A ring of 23 squares around 1/4 of a flux quantum

A B C D E ·
F G H I J ·
K ○ ○ ○ L ·
M N ○ ○ O P
Q R S T U ·
V W · · · ·

A flux f = 1/4 threads the hole ○, and the lettered unit squares are field-free, with Neumann walls. Bound the lowest eigenvalue λ₁ of the continuum magnetic Laplacian.

Bounds, including those on the difference between two levels, are rounded outwards (lower ones down, upper ones up). Gaps and that difference come from the printed bounds.

For an upper bound, let ψ have constant modulus, and let its phase change only across the strips from the hole to the outside: K, L, S and T of length 1; BG, CH, DI, MN and OP of length 2; NRW of length 3. They cross at right angles in N, and add like resistors, to Σ1/length = 41/6, so λ₁ ≤ (π/2)²/(23×41/6) ≤ 0.0157.

From below, split ψ into its means on the squares and a remainder, which costs at least π². That gives 1/λ₁ ≤ 1/a + 1/π², where a is the lowest level of the squares' graph Laplacian, with the phase π/2 on RS. Less 0.00937, that matrix has these Gaussian pivots:

square | neighbours | diagonal | pivot
A | B F | 1.99063 | 1.991
B | A C G | 2.99063 | 2.488
C | B D H | 2.99063 | 2.589
D | C E I | 2.99063 | 2.604
E | D J | 1.99063 | 1.607
F | A G K | 2.99063 | 2.368
G | B F H | 2.99063 | 1.867
H | C G I | 2.99063 | 1.717
I | D H J | 2.99063 | 1.604
J | E I L | 2.99063 | 1.252
K | F M | 1.99063 | 1.192
L | J O | 1.99063 | 1.139
M | K N Q | 2.99063 | 2.113
N | M R | 1.99063 | 1.517
O | L P U | 2.99063 | 2.091
P | O | 0.99063 | 0.512
Q | M R V | 2.99063 | 2.357
R | N Q S W | 3.99063 | 2.591
S | R T | 1.99063 | 1.605
T | S U | 1.99063 | 1.367
U | O T | 1.99063 | 0.324
V | Q W | 1.99063 | 1.355
W | R V | 1.99063 | 0.00015

All 23 are positive, so a > 0.00937 and λ₁ ≥ 0.00936. On Crouzeix–Raviart triangles of diameter h:

h | edges | Liu's bound | linear Ritz | gap/Ritz | time
1 | 155 | 0.0101 | 0.0123 | 18% | 20 ms
1/2 | 586 | 0.01064 | 0.01150 | 7.5% | 40 ms
1/4 | 2276 | 0.01087 | 0.01122 | 3.1% | 60 ms
1/8 | 8968 | 0.01097 | 0.01111 | 1.3% | 0.3 s

Given Liu's bound on a higher level, Lehmann–Goerisch with quartic elements encloses two.

f | graph bound | given | λ₁ | λ₂ | strips' bound
1/10 | 0.00150 | λ₃ ≥ 0.221 | 0.001783 to 0.001784 | 0.1279 to 0.1280 | 6π²/23575 ≤ 0.00252
1/5 | 0.00602 | λ₃ ≥ 0.243 | 0.007097 to 0.007098 | 0.1074 to 0.1075 | 24π²/23575 ≤ 0.0101
1/4 | 0.00936 | λ₃ ≥ 0.255 | 0.01104 to 0.01105 | 0.09633 to 0.09635 | 3π²/1886 ≤ 0.0157
3/10 | 0.0133 | λ₃ ≥ 0.267 | 0.01579 to 0.01580 | 0.08539 to 0.08541 | 54π²/23575 ≤ 0.0227
2/5 | 0.0230 | λ₃ ≥ 0.285 | 0.02737 to 0.02738 | 0.06521 to 0.06523 | 96π²/23575 ≤ 0.0402
9/20 | 0.0280 | λ₃ ≥ 0.29 | 0.03344 to 0.03345 | 0.05694 to 0.05695 | 243π²/47150 ≤ 0.0509
1/2 | 0.0307 | λ₃ ≥ 0.291 | 0.03680 to 0.03681 | 0.05283 to 0.05285 | 6π²/943 ≤ 0.0628

At f = 1/2 they avoid crossing by 0.0160 to 0.0161, and the lower quartic state has these probabilities, in percent and uncertified:

7.5 7.4 7.0 6.2 5.7   ·
7.1 7.2 6.8 5.8 4.6   ·
5.9   ○   ○   ○ 2.5   ·
4.7 3.9   ○   ○ 0.8 0.8
4.0 3.2 1.4 0.2 0.1   ·
3.8 3.4   ·   ·   ·   ·